Freezing one spin at a time: a lower bound for a 2×6 ladder in the Hubbard model

The 12 sites have one orbital each, and the 16 bonds are 1–2–3–4–5–6, 7–8–9–10–11–12, 1–7, 2–8, 3–9, 4–10, 5–11 and 6–12. The Hamiltonian is H = −Σ tᵢⱼhᵢⱼ + U Σ nᵢ↑nᵢ↓, where hᵢⱼ = Σσ (c†ᵢσ cⱼσ + h.c.) hops along a bond. The hopping tᵢⱼ is 0.3 on 1–7 and 6–12, and 1 on the other bonds, with U = 4.

We bound E₀, the lowest energy of this finite lattice model with 10 electrons, from below using only 12×12 matrices.

Bounds are rounded outwards (lower ones down, upper ones up), unless marked “about”. Gaps and percentages come from the printed numbers.

The one-electron levels are ±2.747, ±2.056, ±1.110, ±0.915, ±0.557 and ±0.159, so 10 free electrons close a shell below a gap of 0.398. Minimizing the one-body part and the interaction separately gives about −14.77. From above, the best determinant found, which breaks spin symmetry with |n↑ − n↓| up to 0.85, gives −7.824 and a Lanczos vector of spin 0 over 627,264 determinants gives E₀ ≤ −9.368, a correlation energy of 1.544.

Every multiplet has a state with five electrons of each spin. Write H = H↑ + H↓, where H↑ has the up spins' one-body terms and half of the interaction. The down electrons don't move in H↑ (a Falicov–Kimball model), so its minimum is found by freezing them on five sites, raising those by 2, and filling the lowest five levels. H↓ has the same minimum. There are 792 patterns, in 198 symmetry classes, and all were bounded in interval arithmetic in 0.01 s. These are the lowest eight and the highest two. A bond is cut if just one of its ends holds a frozen electron.

frozen on | equivalent patterns | bonds cut | moving electrons there | energy ≥
{1, 3, 6, 7, 12} | 4 | 7 | 0.54 | −5.2552
{1, 4, 6, 7, 10} | 4 | 8 | 0.57 | −5.2090
{1, 2, 6, 7, 9} | 4 | 8 | 0.54 | −5.1912
{1, 4, 6, 7, 9} | 4 | 10 | 0.59 | −5.1792
{1, 6, 7, 10, 11} | 4 | 8 | 0.57 | −5.1602
{1, 6, 7, 9, 11} | 4 | 10 | 0.59 | −5.1374
{1, 4, 6, 7, 11} | 4 | 10 | 0.61 | −5.1284
{1, 2, 4, 6, 7} | 4 | 8 | 0.54 | −5.1260
{2, 3, 4, 5, 8} | 4 | 7 | 0.79 | −4.4011
{2, 3, 5, 8, 11} | 4 | 9 | 0.88 | −4.2717

With {1, 3, 6, 7, 12} frozen, the filled levels are −2.493, −1.757, −0.689, −0.415 and 0.099, and the next is 0.761. Before rounding, the filled levels add up to the table's first energy, so E₀ ≥ 2×(−5.2552) = −10.5104. That closes 79% of the distance from −14.77 to the upper bound and leaves 74% of the correlation energy.

Nothing yet makes the frozen and the moving electrons share one density, as the two spins do at Sᶻ = 0 in any multiplet. Adding Σ wᵢ(nᵢ↑ − nᵢ↓) to H↑ and subtracting it from H↓ leaves H unchanged, and keeps the halves mirror images. A moving electron now pays wᵢ and a frozen one −wᵢ. The table gives mean densities per spin and site for the pattern above, each rounded on its own, and tuned values of w, with w₁ = 0.

equivalent sites | frozen | moving | trial state | w
1, 6, 7, 12 | 1 | 0.09 | 0.44 | 0
2, 5, 8, 11 | 0 | 0.68 | 0.44 | 0.12
3, 4, 9, 10 | 1/4 | 0.48 | 0.38 | 0.09

lowest patterns now | bonds cut | filled levels' sum ≥ | Σw over the pattern | energy ≥
{1, 2, 6, 7, 9} | 8 | −4.7587 | 0.21 | −4.9687
{1, 2, 4, 6, 9} | 11 | −4.6679 | 0.3 | −4.9679
{1, 2, 4, 7, 9} | 9 | −4.6672 | 0.3 | −4.9672
{3, 5, 6, 8, 10} | 12 | −4.5423 | 0.42 | −4.9623
{1, 3, 6, 8, 9} | 9 | −4.6548 | 0.3 | −4.9548
{1, 6, 7, 10, 11} | 8 | −4.7447 | 0.21 | −4.9547

So E₀ ≥ 2×(−4.9687) = −9.9374, and the gap shrinks by 50%, to 37% of the correlation energy. For other U and electron numbers N the same steps give:

U | N | a lowest pattern at w = 0 | bonds cut | E₀ ≥ | with tuned w | E₀ ≤ (determinant)
−4 | 10 | {1, 3, 5, 8, 10} | 14 | −27.924 | −27.841 | −25.724
0.5 | 10 | {1, 3, 6, 7, 12} | 7 | −13.916 | −13.796 | −13.712
2 | 10 | {1, 3, 6, 7, 12} | 7 | −11.998 | −11.650 | −10.637
8 | 10 | {1, 3, 6, 7, 12} | 7 | −9.175 | −8.342 | −5.544
16 | 10 | {1, 3, 6, 7, 12} | 7 | −8.280 | −7.456 | −4.814
4 | 4 | {1, 7} | 2 | −9.344 | −8.760 | −8.074
4 | 6 | {1, 6, 7} | 4 | −10.954 | −10.412 | −9.174
4 | 8 | {1, 6, 7, 12} | 4 | −11.812 | −10.882 | −9.013
4 | 12 | {2, 4, 6, 7, 9, 11} | 16 | −8.435 | −8.435 | −6.129
4 | 14 | {2, 3, 4, 5, 8, 9, 11} | 7 | −2.511 | −1.938 | 0.176
4 | 16 | {2, 3, 4, 5, 8, 9, 10, 11} | 4 | 4.188 | 5.118 | 6.987